Delsarte–Yudin bounds for 39 axes on ℝP² with the soft-core repulsion 1/(1 + (r/0.8)⁶)

N = 39 undirected axes in ℝ³ act as classical particles. Two at an angle θ have the distance r = sin θ. The energy E sums 1/(1 + (r/0.8)⁶) over all 741 pairs, and E₀ is its minimum. Particles may coincide.

Bounds are rounded outwards (lower ones down, upper ones up). Gaps and the slack on the trial come from the printed bounds.

Write 1/(1 + (r/0.8)⁶) as f(t), with t = cos²θ. The zonal polynomials of ℝP² are P₁ = (3t − 1)/2, P₂ = (35t² − 30t + 3)/8, P₃ = (231t³ − 315t² + 105t − 5)/16, P₄ = (6435t⁴ − 12012t³ + 6930t² − 1260t + 35)/128, P₅ = (46189t⁵ − 109395t⁴ + 90090t³ − 30030t² + 3465t − 63)/256, … By the addition theorem, each structure factor S_k = 1 + (2/39) Σ_pairs P_k(t) is a sum of squares. For h = Σ c_k P_k,
E = 760.5 c₀ − 19.5 h(1) + Σ_pairs (f − h) + 19.5 Σ_(k≥1) c_k S_k,
so E₀ ≥ 760.5 c₀ − 19.5 h(1) if h ≤ f and c₁, c₂, … ≥ 0. Numerically f = 0.498 + 0.631 P₁ − 0.0167 P₂ − 0.123 P₃ − 0.0140 P₄ + 0.0215 P₅ + 0.00708 P₆ + … The negative P₂ term rules out h = f.

Linear programs find h, and interval arithmetic proves h ≤ f. The dual optimum (uncertified) gives a particle w partners at each contact point t, and its first negative S_k shows the least degree worth trying next.
degree | t (w) with w ≥ 0.01 | f(t) | lower bound | next S_k ≤ −0.002 (k ≤ 30) | seconds
1 | 0.194 (32.2), 1 (5.8) | 0.334, 1 | 321.826 | S₄ = −0.12 | 0.04
4 | 0.2 (32.5), 1 (5.5) | 0.339, 1 | 321.853 | – | 0.06

The best of 300 descents puts the particles on 6 sites, to within r = 0.02: 3 sites holding 7 and 3 sites holding 6. Pairs of sites lie at t = 0.177 (×3), 0.201 (×6), 0.203 (×3), 0.219 (×3). Its S_k start 0.014, 0.12, 17, 0.065, 5.3, 13. Its verified energy gives 321.853 ≤ E₀ ≤ 322.125. Random positions average 369.08, so the correlation energy (the amount that the upper bound saves) is 46.96. Relative to the correlation energy, the gap is 0.64% at degree 1 and 0.58% at 4.

A short certificate is exactly
h = 0.44879 + 0.5512 P₁,
with h ≤ f proved on 11 subintervals. It has h(1) = 0.99999 against f(1) = 1, so E₀ ≥ 321.804. Its slack on the trial is 0.321. From unrounded values, S₁ supplies 47.0% of that. The table shares out the rest, assigning the trial's pairs to the nearest local minimum of f − h.
t | P₁ | f | h | pairs | share of slack
0.194 | −0.209 | 0.33362 | 0.33359 | 633 | 52.7%
1 | 1 | 1.00000 | 0.99999 | 108 | 0.3%

The same h gives E₀ ≥ 0.224395N² − 0.499995N for every N.
N | lower | trial's sites × occupancy | upper
37 | 288.696 | 1×7 + 5×6 | 288.900
38 | 305.026 | 2×7 + 4×6 | 305.323
39 | 321.804 | 3×7 + 3×6 | 322.125
40 | 339.032 | 4×7 + 2×6 | 339.326
41 | 356.708 | 5×7 + 1×6 | 356.912

Must particles come close? If all pairs have r ≥ r₀, h ≤ f is only needed there, and degree 30 gives E ≥ 321.943 for r₀ = 0.02 and E ≥ 322.642 for r₀ = 0.05. The last exceeds the upper bound, so every ground state has a pair with r < 0.05.